Bounds on He₆¹⁰⁺ (centred trigonal bipyramid, R = 1.25 bohr) carried over from other molecules

Two electrons move in the continuum around fixed nuclei: He(2) and He(3) are the poles of a trigonal bipyramid and He(4), He(5) and He(6) its equator, all at a distance R from He(1) at its centre, where R = 1.25. In atomic units Ĥ = h₁ + h₂ + 1/r₁₂, with h = −∇²/2 − 2/r_He(1) − 2/r_He(2) − 2/r_He(3) − 2/r_He(4) − 2/r_He(5) − 2/r_He(6). Energies omit the nuclear repulsion, 5·4/1.25 + 6·4/1.7678 + 3·4/2.1651 + 4/2.5 ≈ 36.719. The point group is D3h, with He(1) at (0, 0, 0), He(2) at (0, 0, 1.25) and He(4) at (1.25, 0, 0) and the others placed by symmetry. How well do certified results for other charges and sizes bound the energy E of its lowest singlet and triplet, with no new integral?

Bounds are rounded outwards (lower ones down, upper ones up), with L/κ and its weighted sum rounded down and the cost of missing charge up. Percentages come from the printed numbers.

Let another molecule have the certified lower bound L, and fit on some of these centres when enlarged κ times. Scaling gives κT − ΣZ/r + 1/r₁₂ ≥ L/κ with its charges Z, where T is the kinetic energy. Averaging over equivalent placings shares those charges out. From a library of solved molecules of comparable charge and size, a linear program picks some, with weights w that use no more repulsion than Ĥ has (Σw ≤ 1), and leave a share t = 1 − Σwκ ≥ 0 of T. If charges totalling z are missing once w is rounded down, they and tT are bounded like a hydrogenic atom, which costs z²/t for singlets and 5z²/(8t) for triplets. Then E is at least Σ wL/κ less that cost. Each row names a molecule, its charges and the centres that it is put on, and κ is the first two centres' distance here over that in the molecule (rounded up if irrational).

singlets of diatomics | L | κ | Z at He(1) | Z at He(2) | Z at He(4) | L/κ | w
Ne₂¹⁸⁺ (10, 10) on He(2), He(3) | −115.216 | 2.5/1.25 = 2 | 0 | 10 | 0 | −57.608 | 0.045
Ne₂¹⁸⁺ (10, 10) on He(4), He(5) | −115.216 | 2.165064/1.25 ≈ 1.73206 | 0 | 0 | 20/3 | −66.520 | 0.245
O₂¹⁴⁺ (8, 8) on He(1), He(2) | −79.077 | 1.25/1 = 1.25 | 8 | 4 | 0 | −63.262 | 0.25
F₂¹⁶⁺ (9, 9) on He(2), He(4) | −94.620 | 1.767767/1.25 ≈ 1.41422 | 0 | 4.5 | 3 | −66.907 | 0.121
weighted sum |  | 0.99797532 | 2 | 1.9945 | 5989/3000 | −42.8011 | 0.661

With z = 2·0.0055 + 3·11/3000 and t = 0.00202468, E ≥ −42.8011 − 0.2391 = −43.0402.

singlets of up to four centres | L | κ | Z at He(1) | Z at He(2) | Z at He(4) | L/κ | w
C₃¹⁶⁺ (6, 6, 6) on He(4), He(1), He(5) | −57.372 | 1.25/1 = 1.25 | 6 | 0 | 4 | −45.898 | 0.007
C₃¹⁶⁺ (6, 6, 6) on He(2), He(4), He(3) | −58.125 | 1.767767/1 ≈ 1.76777 | 0 | 6 | 2 | −32.881 | 0.186
C₃¹⁶⁺ (6, 6, 6) on He(2), He(1), He(3) | −56.997 | 1.25/1 = 1.25 | 6 | 6 | 0 | −45.598 | 0.146
He₃H⁵⁺ (1, 2, 2, 2) on He(1), He(4), He(5), He(6) | −6.476 | 1.25/2.5 = 0.5 | 1 | 0 | 2 | −12.952 | 0.52
Be₄¹⁴⁺ (4, 4, 4, 4) on He(1), He(4), He(5), He(6) | −44.400 | 1.25/0.8 = 1.5625 | 4 | 0 | 4 | −28.416 | 0.138
weighted sum |  | 0.99568022 | 1.99 | 1.992 | 1.992 | −23.7510 | 0.997

With z = 0.01 + 2·0.008 + 3·0.008 and t = 0.00431978, E ≥ −23.7510 − 0.5788 = −24.3298.

singlets of up to six centres | L | κ | Z at He(1) | Z at He(2) | Z at He(4) | L/κ | w
C₃¹⁶⁺ (6, 6, 6) on He(4), He(1), He(5) | −57.372 | 1.25/1 = 1.25 | 6 | 0 | 4 | −45.898 | 0.1
He₅H⁹⁺ (1, 2, 2, 2, 2, 2) on He(1), He(2), He(3), He(4), He(5), He(6) | −15.618 | 1.25/1.25 = 1 | 1 | 2 | 2 | −15.618 | 0.7
C₃¹⁶⁺ (6, 6, 6) on He(2), He(1), He(3) | −56.997 | 1.25/1 = 1.25 | 6 | 6 | 0 | −45.598 | 0.1
He₃H⁵⁺ (1, 2, 2, 2) on He(1), He(4), He(5), He(6) | −6.476 | 1.25/2.5 = 0.5 | 1 | 0 | 2 | −12.952 | 0.1
weighted sum |  | 1 | 2 | 2 | 2 | −21.3774 | 1

No charge is missing, so E ≥ −21.3774. From above, the library's best singlet trial function for this shape, that of He₄H₂⁸⁺ (2, 1, 1, 2, 2, 2) on He(1), He(2), He(3), He(4), He(5), He(6), with κ = 1, has T ≤ 3.928, 1/r₁₂ ≤ 1.090 and Σ1/r ≥ 3.681 at He(1), 1.529 at He(2)/He(3) and 1.699 at He(4)/He(5)/He(6), so E ≤ 3.928 + (1.090 − 2·3.681 − 4·1.529 − 6·1.699) ≤ −18.654.

triplets of diatomics | L | κ | Z at He(1) | Z at He(2) | Z at He(4) | L/κ | w
Ne₂¹⁸⁺ (10, 10) on He(2), He(3) | −115.216 | 2.5/1.25 = 2 | 0 | 10 | 0 | −57.608 | 0.045
Ne₂¹⁸⁺ (10, 10) on He(4), He(5) | −115.216 | 2.165064/1.25 ≈ 1.73206 | 0 | 0 | 20/3 | −66.520 | 0.245
O₂¹⁴⁺ (8, 8) on He(1), He(2) | −79.057 | 1.25/1 = 1.25 | 8 | 4 | 0 | −63.246 | 0.25
F₂¹⁶⁺ (9, 9) on He(2), He(4) | −94.619 | 1.767767/1.25 ≈ 1.41422 | 0 | 4.5 | 3 | −66.906 | 0.121
weighted sum |  | 0.99797532 | 2 | 1.9945 | 5989/3000 | −42.7969 | 0.661

With z = 2·0.0055 + 3·11/3000 and t = 0.00202468, E ≥ −42.7969 − 0.1495 = −42.9464.

triplets of up to four centres | L | κ | Z at He(1) | Z at He(2) | Z at He(4) | L/κ | w
C₃¹⁶⁺ (6, 6, 6) on He(4), He(1), He(5) | −56.697 | 1.25/1 = 1.25 | 6 | 0 | 4 | −45.358 | 0.007
C₃¹⁶⁺ (6, 6, 6) on He(2), He(4), He(3) | −57.552 | 1.767767/1 ≈ 1.76777 | 0 | 6 | 2 | −32.557 | 0.186
C₃¹⁶⁺ (6, 6, 6) on He(2), He(1), He(3) | −56.175 | 1.25/1 = 1.25 | 6 | 6 | 0 | −44.940 | 0.146
He₃H⁵⁺ (1, 2, 2, 2) on He(1), He(4), He(5), He(6) | −6.463 | 1.25/2.5 = 0.5 | 1 | 0 | 2 | −12.926 | 0.52
Be₄¹⁴⁺ (4, 4, 4, 4) on He(1), He(4), He(5), He(6) | −40.976 | 1.25/0.8 = 1.5625 | 4 | 0 | 4 | −26.225 | 0.138
weighted sum |  | 0.99568022 | 1.99 | 1.992 | 1.992 | −23.2750 | 0.997

With z = 0.01 + 2·0.008 + 3·0.008 and t = 0.00431978, E ≥ −23.2750 − 0.3618 = −23.6368.

triplets of up to six centres | L | κ | Z at He(1) | Z at He(2) | Z at He(4) | L/κ | w
C₃¹⁶⁺ (6, 6, 6) on He(4), He(1), He(5) | −56.697 | 1.25/1 = 1.25 | 6 | 0 | 4 | −45.358 | 0.1
He₅H⁹⁺ (1, 2, 2, 2, 2, 2) on He(1), He(2), He(3), He(4), He(5), He(6) | −14.671 | 1.25/1.25 = 1 | 1 | 2 | 2 | −14.671 | 0.7
C₃¹⁶⁺ (6, 6, 6) on He(2), He(1), He(3) | −56.175 | 1.25/1 = 1.25 | 6 | 6 | 0 | −44.940 | 0.1
He₃H⁵⁺ (1, 2, 2, 2) on He(1), He(4), He(5), He(6) | −6.463 | 1.25/2.5 = 0.5 | 1 | 0 | 2 | −12.926 | 0.1
weighted sum |  | 1 | 2 | 2 | 2 | −20.5921 | 1

No charge is missing, so E ≥ −20.5921. From above, the library's best triplet trial function for this shape, that of He₄H₂⁸⁺ (2, 1, 1, 2, 2, 2) on He(1), He(2), He(3), He(4), He(5), He(6), with κ = 1, has T ≤ 4.835, 1/r₁₂ ≤ 0.692 and Σ1/r ≥ 2.841 at He(1), 1.369 at He(2)/He(3) and 1.888 at He(4)/He(5)/He(6), so E ≤ 4.835 + (0.692 − 2·2.841 − 4·1.369 − 6·1.888) ≤ −16.959.

Solving this system directly shows the losses. In brackets is each bound's distance from the direct upper bound, relative to the ionization energy (the ion's ground energy, from a separate trial function, less this level's upper bound: −9.992 + 18.773 = 8.781 for ¹A₁′, −9.992 + 17.215 = 7.223 for ³A₂″):

spin | direct enclosure | direct, without electron repulsion | carried lower bounds | carried upper bound
singlet | [−18.773418, −18.773128] | −19.990 (14%) | −43.0402 (276%), −24.3298 (63%), −21.3774 (30%) | −18.654 (1.4%)
triplet | [−17.215979, −17.215741] | −17.954 (10%) | −42.9464 (356%), −23.6368 (89%), −20.5921 (47%) | −16.959 (3.6%)